Two electrons in a prolate quantum dot

Two electrons in a trap with frequencies 2.5, 2.5 and 1 have the relative Hamiltonian H = p² + ¼[6.25(x² + y²) + z²] + λ/r on ℝ³, in oscillator units, with λ = 2. E₁ ≤ E₂ ≤ … are its singlet levels that are odd in z, with angular momentum 1 about that axis.

Bounds, including ρ, are rounded outwards (lower ones down, upper ones up). Gaps come from the printed numbers.

At λ = 0, the levels (i + ½) + 2.5(j + 1), with i odd and j = 1, 3, …, begin with 6.5 at (1, 1), 8.5 at (3, 1), 10.5 at (5, 1), 11.5 at (1, 3) and 12.5 at (7, 1). The tangent 2/r ≥ 3/2.3 − r²/2.3³ takes 0.3288 off each squared trap frequency, leaving modes 0.8193 and 2.4334. So E₁ ≥ 7.400 from 1.3043 + 1.5 × 0.8193 + 2 × 2.4334 and E₂ ≥ 9.038 from 1.3043 + 3.5 × 0.8193 + 2 × 2.4334.

Trial functions are rᵏ Y(l, m = 1) exp(−0.4r²), with θ the angle from the z axis and |l| ≤ k ≤ D. H sends rᵏ to [l(l + 1) − k(k + 1)]rᵏ⁻² + λrᵏ⁻¹ + (1.6k + 2.4)rᵏ + (0.9225 − 1.3125 cos²θ)rᵏ⁺², and between l = 2, 4 and 6, cos²θ has diagonal 3/7, 37/77, 27/55 and couplings √(8/147) and √(280/4719).

Levels rise with λ, and if Eₙ₊₁ ≥ ρ, a state with mean η < ρ and variance σ² proves Eₙ ≥ η − σ²/(ρ − η). So start from E₅ ≥ 12.5, and raise λ while the Ritz value of E₄ (D = 28) stays under that.
λ | Ritz values just below η | η − σ²/(ρ − η) | from here on
2 | 7.53, 9.35, 11.25 | 12.4128 − (4.2×10⁻⁹)/(12.5 − 12.4128) | E₄ ≥ 12.412

At λ = 2, take ρ = 12.412. On the lowest three Ritz vectors, each negative eigenvalue μ of H − ρ against (H − ρ)² gives one of Lehmann's lower bounds ρ + 1/μ, from E₃ down. E₁'s gap is relative to its Coulomb shift 1.03.
D | functions | E₃ | E₂ | E₁ | σ² for E₁ | gap | time
4 | 4 | [8.92, 13.61] | [7.46, 10.53] | ≤ 7.668 | 0.82 | – | 7 ms
6 | 9 | [9.16, 12.71] | [7.51, 9.68] | ≤ 7.550 | 0.20 | – | 10 ms
8 | 16 | [9.54, 11.80] | [7.62, 9.43] | [7.439, 7.529] | 0.036 | 8.7% | 10 ms
12 | 36 | [10.95, 11.29] | [9.342, 9.353] | [7.52583, 7.52597] | 0.00058 | 0.014% | 20 ms
16 | 64 | [11.233, 11.249] | [9.35065, 9.35084] | [7.5259297, 7.5259310] | 5.6×10⁻⁶ | 0.00013% | 40 ms
24 | 144 | [11.2474883, 11.2474927] | [9.350806815, 9.350806834] | [7.525930726, 7.525930727] | 2.5×10⁻¹⁰ | 9.7×10⁻⁸% | 0.13 s
For E₁ alone, ρ = 9.038 would have served too. E₁'s trial state has weights 0.7754, 0.1945, 0.0269, 0.0029, 0.0003 in l = 2, 4, 6, 8, 10, and under 0.0001 in each other l.